Blume–Capel model on the star lattice, with J₁, J₂, J₃, J₄ and D

The infinite star lattice has sites (0,−5), (−5,0), (5,0), (3,1), (1,3), (0,5), repeated with periods (4,4) and (−4,8), with metric R² = x² + xy + y². Each site has a spin S = 0 or ±1, and H = Σ J SᵢSⱼ + Σ D Sᵢ², counting each pair once, with couplings labelled by symmetry class.

class | R² | example | pairs per site
1 | 3 | (5,0) to (3,1) | 1
2 | 4 | (3,1) to (1,3) | 1/2
3 | 13 | (5,0) to (1,3) | 2
4 | 25 | (5,0) to (0,5) | 1

Bound the ground-state energy per site, E₀, for (J₁, J₂, J₃, J₄, D) = (4, 3, 1, 1, 1), (10, 1, −1, 1, 3), (4, −1, −1, −1, 1) and (5, −4, 1, −1, −1).

With spatial averages Q = ⟨S²⟩ and C = ⟨SᵢSⱼ⟩, the energy per site is E = J₁C₁ + (1/2)J₂C₂ + 2J₃C₃ + J₄C₄ + DQ. An inequality that holds in every state of a small cluster can be averaged over all the cluster's symmetry images. That makes it a linear constraint on these moments in any configuration, periodic or not. Below, a, b, c, … are the values on a cluster's sites, in order, and brackets give the classes of their pairs. Each step adds a constraint that the last optimum violates, and minimizes E again. The steps were picked from a wider search, with the final certificate known.

For (4, 3, 1, 1, 1), E = Q + 4C₁ + (3/2)C₂ + 2C₃ + C₄. Term by term, E ≥ −17/2 at the moments (Q, C₁, C₂, C₃, C₄) = (0, −1, −1, −1, −1).
On the pair a (5,0), b (0,5) [in class 4], a² + b² + 2ab ≥ 0 in all 3² states, so L₁ = Q + C₄ ≥ 0. It was −1 at the last optimum; now linear programming gives E ≥ −15/2 at (0, −1, −1, −1, 0).
On the triangle a (5,0), b (3,1), c (1,3) [ab in class 1; bc in 2; ac in 3], ab + ac + bc ≥ −1 in all 3³ states, so L₂ = 1 + C₁ + C₂ + C₃ ≥ 0. It was −2; now E ≥ −9/2 at (0, −1, 1, −1, 0).
On (4,−1), (5,0), (3,1) [all pairs in class 1], ab + ac + bc ≥ −1 in all 3³ states, so L₃ = 1 + 3C₁ ≥ 0. It was −2; now E ≥ −17/6 at (0, −1/3, 1/3, −1, 0).
On (5,0), (3,1), (0,5) [ab in 1; bc in 3; ac in 4], ab + ac + bc ≥ −1 in all 3³ states, so L₄ = 1 + C₁ + C₃ + C₄ ≥ 0. It was −1/3; now E ≥ −8/3 at (0, −1/3, 0, −2/3, 0).
On the sites of L₂, b² + c² + ab + ac + 2bc ≥ 0 in all 3³ states, so L₅ = 2Q + C₁ + 2C₂ + C₃ ≥ 0. It was −1; now E ≥ −13/6 at (1/3, −1/3, 1/3, −1, 1/3).
The certificate is E + 13/6 = (1/2)L₂ + (2/3)L₃ + L₄ + (1/2)L₅, in which no term is negative. From above, a search of periodic cells suggests S = −1 at (3,−4), (−1,−3), (4,−1), (7,0), (−4,1), (1,3), (−3,4), (0,5), (5,7); otherwise S = +1, with periods (12,0), (0,12) (18-site cell). Per cell SᵢSⱼ sums to −6 over 18, −9 over 9, 12 over 36 and −18 over 18 pairs, and the moments are (1, −1/3, −1, 1/3, −1), so E₀ = −13/6.
Relative to the ordering energy (a uniformly random configuration’s energy minus this one’s), 2/3 + 13/6 = 17/6, the gap went 224%, 188%, 82%, 24%, 18%, 0, and dropping one constraint reopens it to 12% (L₂), 47% (L₃), 24% (L₄) or 18% (L₅). The simpler choice of S = −1 where 2x + y ≡ 1, 2 mod 6; otherwise S = +1 (6-site cell) has moments (1, −1/3, −1, 1/3, 1/3), so the certificate's nonzero term is L₄ = 4/3, and it lies 4/3 above the lower bound.

For (10, 1, −1, 1, 3), E = 3Q + 10C₁ + (1/2)C₂ − 2C₃ + C₄. With L₁ to L₅, E ≥ −11/2 at (0, −1/3, −1/3, 1, 0).
On (5,0), (1,3) [in class 3], the integer N = a−b has ⟨N⟩ = 0 and ⟨N²⟩ = 2Q − 2C₃, so N(N−1) ≥ 0 gives L₆ = Q − C₃ ≥ 0. It was −1; now E ≥ −23/6 at (7/9, −1/3, −1, 7/9, −7/9).
On (3,1), (1,3) [in class 2], a² + b² + 2ab ≥ 0 in all 3² states, so L₇ = Q + C₂ ≥ 0. It was −2/9, but (1, −1/3, −1, 1, −1) still reaches −23/6.
On (4,−1), (5,0), (1,3) [ab in 1; ac, bc in 3], (a+b−2c)(a+b−2c−1) ≥ 0 gives L₈ = 3Q + C₁ − 4C₃ ≥ 0. It was −4/3; now E ≥ −19/6 at (5/9, −1/3, −5/9, 1/3, −5/9).
On the sites of L₃, a² + b² + c² + 2ab + 2ac + 2bc ≥ 0 in all 3³ states, so L₉ = Q + 2C₁ ≥ 0. It was −1/9, but (2/3, −1/3, −2/3, 5/12, −2/3) still reaches −19/6.
On the sites of L₈, ab − ac − bc ≥ −1 in all 3³ states, so L₁₀ = 1 + C₁ − 2C₃ ≥ 0. It was −1/6; now E ≥ −3 at (2/3, −1/3, −2/3, 1/3, −2/3).
The certificate is E + 3 = L₁ + 2L₃ + (1/2)L₇ + (3/2)L₉ + L₁₀. Take S = −1 at (3,−4), (5,0), (−4,1), (1,3), (7,5), (0,7); S = +1 at (1,−4), (7,0), (3,1), (−4,3), (0,5), (5,7); otherwise S = 0, with periods (12,0), (0,12) (18-site cell). Per cell SᵢSⱼ sums to −6 over 18, −6 over 9, 12 over 36 and −12 over 18 pairs, which matches the optimum, so E₀ = −3.
Relative to the ordering energy, 2 + 3 = 5, the gap went 50%, 17%, 17%, 3.3%, 3.3%, 0, and dropping one constraint reopens it to 6.7% (L₁), 13% (L₃), 3.3% (L₉) or 3.3% (L₁₀). Dropping just L₇ costs nothing. For general couplings the multipliers are J₄ on L₁, (J₁ + J₂ + J₃ + 2J₄ − 2D)/3 on L₃, J₂/2 on L₇, (2D − J₂ − 2J₄)/2 on L₉ and −J₃ on L₁₀. Varying J₂ alone, the proof holds for 0 ≤ J₂ ≤ 4. Above 4 the structure is beaten by S = −1 at (3,−4), (−1,−3), (4,−1), (7,0), (−4,1), (1,3), (−3,4), (0,5), (5,7); otherwise S = +1, with periods (12,0), (0,12) (18-site cell), with moments (1, −1/3, −1, 1/3, −1).

For (4, −1, −1, −1, 1), E = Q + 4C₁ − (1/2)C₂ − 2C₃ − C₄. With L₁ to L₁₀, E ≥ −17/6 at (2/3, −1/3, 1, 1/3, 1).
On the sites of L₄, (a+b−2c)(a+b−2c−1) ≥ 0 gives L₁₁ = 3Q + C₁ − 2C₃ − 2C₄ ≥ 0. It was −1; now E ≥ −5/2 at (1, −1/3, 1, 1/3, 1).
On the sites of L₄, ab − ac − bc ≥ −1 in all 3³ states, so L₁₂ = 1 + C₁ − C₃ − C₄ ≥ 0. It was −2/3; now E ≥ −13/6 at (2/3, −1/3, 1, 1/3, 1/3).
On the sites of L₂, (a+b−2c)(a+b−2c−1) ≥ 0 gives L₁₃ = 3Q + C₁ − 2C₂ − 2C₃ ≥ 0. It was −1; now E ≥ −23/12 at (2/3, −1/3, 1/2, 1/3, 1/3).
On a (5,0), b (3,1), c (1,3), d (0,5) [ab, cd in 1; bc in 2; ac, bd in 3; ad in 4], N = a+b−c−d has ⟨N⟩ = 0 and ⟨N²⟩ = 4Q + 4C₁ − 2C₂ − 4C₃ − 2C₄, so N(N−1) ≥ 0 gives L₁₄ = 2Q + 2C₁ − C₂ − 2C₃ − C₄ ≥ 0. It was −5/6; now E ≥ −3/2 at (2/3, −1/3, −1/3, 1/3, 1/3).
The certificate is E + 3/2 = (3/4)L₃ + (1/4)L₁₀ + (1/2)L₁₂ + (1/2)L₁₄. Take S = −1 where x + y ≡ 0, 1, 3, 5, 7, 8, 11, 16, 21 mod 24; otherwise S = +1 (36-site cell). Per cell SᵢSⱼ sums to −12 over 36, 10 over 18, 8 over 72 and 20 over 36 pairs, and the moments are (1, −1/3, 5/9, 1/9, 5/9), so −3/2 ≤ E₀ ≤ −25/18. The gap, (1/4)·(4/9) = 1/9, comes from L₁₀ = 4/9. The search did not close it.
Relative to the ordering energy, 2/3 + 25/18 = 37/18, the gap went 70%, 54%, 38%, 26%, 5.4%, and dropping one constraint widens it to 24% (L₃), 14% (L₁₀), 22% (L₁₂) or 26% (L₁₄). The simpler choice of S = −1 where y ≡ 3 mod 4; S = +1 for 1; otherwise S = 0 (6-site cell) has moments (2/3, −1/3, −2/3, 1/3, 1/3), so the certificate's nonzero term is L₁₄ = 1/3, and it lies (1/2)·(1/3) = 1/6 above the lower bound.

For (5, −4, 1, −1, −1), E = −Q + 5C₁ − 2C₂ + 2C₃ − C₄. With L₁ to L₁₄, E ≥ −23/3 at (1, −1/3, 1, −1, 1).
On the sites of L₈, ab + ac + bc ≥ −1 in all 3³ states, so L₁₅ = 1 + C₁ + 2C₃ ≥ 0. It was −4/3; now E ≥ −19/3 at (1, −1/3, 1, −1/3, 1).
The certificate is E + 19/3 = (4/3)L₃ + L₁₅ + (1 − Q) + 2(1 − C₂) + (1 − C₄). Take S = +1 where x ≡ 0, 5, 7 mod 12; otherwise S = −1 (18-site cell). Per cell SᵢSⱼ sums to −6 over 18, 9 over 9, −12 over 36 and 18 over 18 pairs, which matches the optimum, so E₀ = −19/3.
Relative to the ordering energy, −2/3 + 19/3 = 17/3, the gap went 24%, 0, and dropping one constraint reopens it to 2.9% (L₃) or 24% (L₁₅). As C₃ = −1/3 − (1/6)L₃ + (1/2)L₁₅, any configuration within ε of E₀ has −1/3 − (1/8)ε ≤ C₃ ≤ −1/3 + (1/2)ε.

The searches whose results were kept took 0.4 s.